Completing the square for LiH₂⁴⁺ as a bent triatomic

Nuclei 1–3, of charges 3, 1, 1, are fixed in the xy plane with R₁₂ = 0.8, R₂₃ = 1.2 and an angle of 45° at 2, which the x axis bisects. An electron in ℝ³, at distances r₁, r₂, r₃ from them, has H = −½Δ − 3/r₁ − 1/r₂ − 1/r₃ in atomic units. We bound its ground energy E from below by an inequality that holds point by point.

Bounds are rounded outwards (lower ones down, upper ones up), and the proved floor on W also leaves a small margin. Gaps, and the percentages of them closed, come from the printed numbers.

For any real vector field F, ‖∇ψ + Fψ‖² ≥ 0 shows that E is at least the infimum of W = V + ½div F − ½|F|², V being H's potential. With unit vectors uᵢ pointing away from the nuclei, div uᵢ = 2/rᵢ. So F = 3u₁ + u₂ + u₃ cancels V exactly, but reaches |F| = 5 far away and proves only E ≥ −12.5.

The point group is Cs, and no two sites are equivalent. The distances are
site | to 1 | to 2 | to 3
1 | 0 | 0.8 | 0.850
2 | 0.8 | 0 | 1.2
3 | 0.850 | 1.2 | 0

Keep those cusps but let F = Σ fᵢuᵢ weaken with tᵢ = rᵢ/(rᵢ + 0.8). Then V + ½div F = Σ [(fᵢ − Zᵢ)/rᵢ + ½uᵢ·∇fᵢ], Zᵢ being the charges. Tuning the coefficients, and then searching among round ones nearby, gives
f₁ = 3 − 3t₁ − 1.5t₁² + 3.5t₁t₂ + 3t₁t₃,
f₂ = 1 − t₂ − 1.5t₂² + 0.5t₂t₃,
f₃ = 1 − t₃ − 1.5t₃² + 0.5t₃t₁ + 0.5t₃t₂.
Far away every t is 1, so Σ fᵢ = 5 + (−1) + (−0.5) = 3.5 and W = −6.125. At some nearer points, in floating point, with W from the two rounded columns before it:
point | all tᵢ | all fᵢ | V + ½div F | ½F² | W
centroid | 0.32 0.44 0.44 | 2.80 0.38 0.43 | −3.757 | 3.270 | −7.027
midway 1–2 | 0.33 0.33 0.55 | 2.77 0.59 0.19 | −3.831 | 2.581 | −6.412
midway 1–3 | 0.35 0.54 0.35 | 2.79 0.12 0.63 | −3.657 | 2.489 | −6.146
midway 2–3 | 0.41 0.43 0.43 | 2.65 0.39 0.48 | −3.708 | 3.509 | −7.217
0.8 beyond 1, seen from the centroid | 0.50 0.65 0.66 | 3.24 −0.06 0.07 | −1.150 | 5.293 | −6.443
At a nucleus W stays finite, but can depend on the direction of approach: −6.55 ± 0.88 at 1, −6.46 ± 0.82 at 2 and −5.87 ± 0.95 at 3. The lowest value that a search finds is −7.469, at the distances 0.063, 0.85, 0.89 from the nuclei. Points prove nothing between them, so interval arithmetic covers space, up to symmetry, with about 30000 boxes, and proves W ≥ −7.48 in all of them and beyond. Hence E ≥ −7.48.

W is concave in the coefficients, so tuning them is a convex problem. The proved floors below come from unrounded coefficients, tuned with a penalty on their size and a margin far away to spare boxes; the last column is the optimum without those, on sample points and uncertified. If ten million boxes give no proof, the penalty is raised, and the table counts only the last try. Gaps are measured from the top of −6.958 ≤ E ≤ −6.944, which 13 Sturmian shells give in 1.5 s.
terms in fᵢ | coefficients | E ≥ | gap/(−E) | boxes | time | optimum
tᵢ | 3 | −10.4 | 50% | 2000 | 0.3 s | −10.3
up to tᵢ² | 6 | −8.16 | 18% | 20000 | 0.2 s | −8.12
up to tᵢ⁴ | 12 | −7.75 | 12% | 40000 | 0.5 s | −7.73
up to tᵢ², tᵢtⱼ | 12 | −7.43 | 7.0% | 40000 | 0.5 s | −7.39
up to tᵢ³, tᵢtⱼ | 15 | −7.24 | 4.3% | 90000 | 1.3 s | −7.22
up to tᵢ⁴, tᵢtⱼ, tᵢ²tⱼ, tᵢtⱼ² | 30 | −6.981 | 0.53% | 3000000 | 5.1 s | −6.980

From the optimum −8.12, two more powers of tᵢ close 33% of the gap, and the products tᵢtⱼ instead close 62%. Leaving out one product lowers the optimum −7.39 to −7.60 for t₁t₂ (0.8 apart) and −7.54 for t₁t₃ (0.850 apart), but widens the fourth row's optimal gap by under a fifth for t₂t₃ (1.2 apart).